Sturmian bounds for H₈⁷⁺ as a piece of the face-centred cubic lattice

Nuclei 1–8, each of charge 1, are fixed at (0,1,1), (1,0,1), (1,2,1), (2,0,0), (2,1,1), (2,2,2), (3,1,0) and (3,1,2), in units of 1.5/√2. An electron in ℝ³, at distances r₁, …, r₈ from them, has H = −½Δ − 1/r₁ − … − 1/r₈ in atomic units. We enclose its ground energy E.

Bounds are rounded outwards (lower ones down, upper ones up), and the ratios Mv/v up for E's lower bound and down for its upper one. Gaps and percentages of −E come from the printed bounds.

The point group C₂ makes the sites within {2,3}, {4,6} and {7,8} equivalent. The table gives the distances Rᵢⱼ, the potential of the other charges Zⱼ, and ⟨H⟩ (rounded up) in each nucleus's own 1s orbital. Distances, overlaps and matrices are shown rounded, but used unrounded.
site | to 1 | to 2 | to 3 | to 4 | to 5 | to 6 | to 7 | to 8 | Σ Zⱼ/Rᵢⱼ | 1s energy
1 | 0 | 1.5 | 1.5 | 2.60 | 2.12 | 2.60 | 3.35 | 3.35 | 3.17 | −3.46
2 | 1.5 | 0 | 2.12 | 1.5 | 1.5 | 2.60 | 2.60 | 2.60 | 3.63 | −3.83
4 | 2.60 | 1.5 | 2.60 | 0 | 1.5 | 3 | 1.5 | 2.60 | 3.49 | −3.71
5 | 2.12 | 1.5 | 1.5 | 1.5 | 0 | 1.5 | 1.5 | 1.5 | 4.47 | −4.45
7 | 3.35 | 2.60 | 2.60 | 1.5 | 1.5 | 2.60 | 0 | 2.12 | 3.26 | −3.54
Site 5 gives E ≤ −4.45, and merging all 8 units of charge gives E ≥ −32.

In the inner product of −½Δ + k²/2, k/rᵢ = Σₙ Pᵢₙ/n, where Pᵢₙ projects on the n² Sturmians of shell n about site i (hydrogen orbitals, all with exponent k). So H ≥ −k²/2 exactly when K = Σ ZᵢPᵢₙ/n is at most k (Birman–Schwinger). Past shell N, replacing 1/n by 1/(N+1) raises K and gives a lower bound on E, while replacing it by 0 gives an upper bound. As Σₙ Pᵢₙ = 1, either leaves a finite matrix.

For N = 1, K ≤ 4 + ½Σ ZᵢPᵢ₁, and that sum's nonzero eigenvalues are those of Mᵢⱼ = S(Rᵢⱼ)Zⱼ, with the overlap S(R) = (1+kR)e^(−kR). For a positive v, the top one lies between the least and greatest (Mv)ᵢ/vᵢ (Collatz–Wielandt). At k = 4.6, S(1.5) = 0.0080, S(2.12) = 0.00062 and the rest are under 0.0005. With v = 1 the greatest ratio is 1.049. So K ≤ 4 + 1.049/2 ≤ 4.6, and E ≥ −10.58.
For the upper bound, K ≥ Σ ZᵢPᵢ₁. At k = 1.87, S(1.5) = 0.230, S(2.12) = 0.094, S(2.60) = 0.045, S(3) = 0.024 and S(3.35) = 0.014. Here are M, with its columns summed over equivalent sites, and a v:
M | 1 | 2,3 | 4,6 | 5 | 7,8 | v | Mv/v
1 | 1 | 0.460 | 0.091 | 0.094 | 0.027 | 3 | 1.950
2 | 0.230 | 1.094 | 0.276 | 0.230 | 0.091 | 4 | 1.955
4 | 0.045 | 0.276 | 1.024 | 0.230 | 0.276 | 4 | 1.886
5 | 0.094 | 0.460 | 0.460 | 1 | 0.460 | 6 | 1.891
7 | 0.014 | 0.091 | 0.276 | 0.230 | 1.094 | 3 | 2.057
So K reaches 1.886 ≥ 1.87, and E ≤ −1.74845.

More shells, with k tuned, give these bounds in interval arithmetic. Only functions invariant under C₂ are needed, as the ground state is positive.
N | functions | tail 8/(N+1) | lower | upper | gap/(−E) | time
1 | 5 | 4 | −10.2 | −1.8 | 173% | 20 ms
2 | 21 | 8/3 | −6.01 | −2.90 | 64% | 20 ms
3 | 58 | 2 | −5.08 | −3.88 | 25% | 20 ms
4 | 122 | 8/5 | −4.92 | −4.54 | 7.8% | 30 ms
6 | 367 | 8/7 | −4.871 | −4.834 | 0.76% | 90 ms
8 | 820 | 8/9 | −4.864 | −4.848 | 0.33% | 0.5 s
10 | 1545 | 8/11 | −4.8604 | −4.8522 | 0.17% | 1.8 s
From N = 6 to 10 the gap falls like N^−2.9. The upper bound passes site 5's −4.45 by N = 4. An uncertified Ritz calculation in 380 Gaussians gives −4.8574.

A cut only misprices the weight beyond it. Here, uncertified, are the N = 10 trial state's weights ⟨Pᵢₙ⟩ in percent, the Gaussians' ⟨1/rᵢ⟩ = −∂E/∂Zᵢ, and the same derivative of the N = 2 lower bound.
site | n=1 | 2 | 3 | 4 | 5 | 6 | n>6 | ⟨1/rᵢ⟩ | at N=2
1 | 2.1 | 9.0 | 23.5 | 32.6 | 22.4 | 7.2 | 3.2 | 0.532 | 1.07
2 | 8.1 | 22.1 | 34.5 | 26.0 | 7.3 | 0.7 | 1.3 | 0.724 | 1.23
4 | 6.1 | 18.8 | 33.1 | 28.0 | 10.2 | 2.1 | 1.7 | 0.672 | 1.23
5 | 42.3 | 39.5 | 14.6 | 2.7 | 0.3 | 0.2 | 0.4 | 1.26 | 1.77
7 | 3.6 | 14.1 | 31.2 | 32.9 | 14.2 | 2.3 | 1.7 | 0.608 | 1.13
So ⟨−½Δ⟩ ≈ −4.857 + 0.532 + 2×0.724 + 2×0.672 + 1.26 + 2×0.608 ≈ 0.94. Cutting only some sites from 8 shells to 2 drops the lower bound from −4.864 to −5.119 for {7,8} (5.3% of −E), −5.049 for {4,6} (3.8%), −5.027 for {1} (3.4%), −5.027 for {2,3} (3.4%) and −4.873 for {5} (0.19%).

Taking one nucleus away, with the others fixed, releases its repulsion less the rise in E:
removed | N | new E | repulsion lost | net energy released
1 | 11 | [−4.3658, −4.3603] | [3.1708, 3.1709] | [2.670, 2.685]
2 | 7 | [−4.229, −4.207] | [3.6261, 3.6262] | [2.972, 3.003]
4 | 7 | [−4.271, −4.251] | [3.4880, 3.4881] | [2.878, 2.907]
5 | 9 | [−3.819, −3.807] | [4.4714, 4.4715] | [3.418, 3.439]
7 | 7 | [−4.311, −4.290] | [3.2575, 3.2576] | [2.687, 2.717]
Losing nucleus 5 provably releases most among these.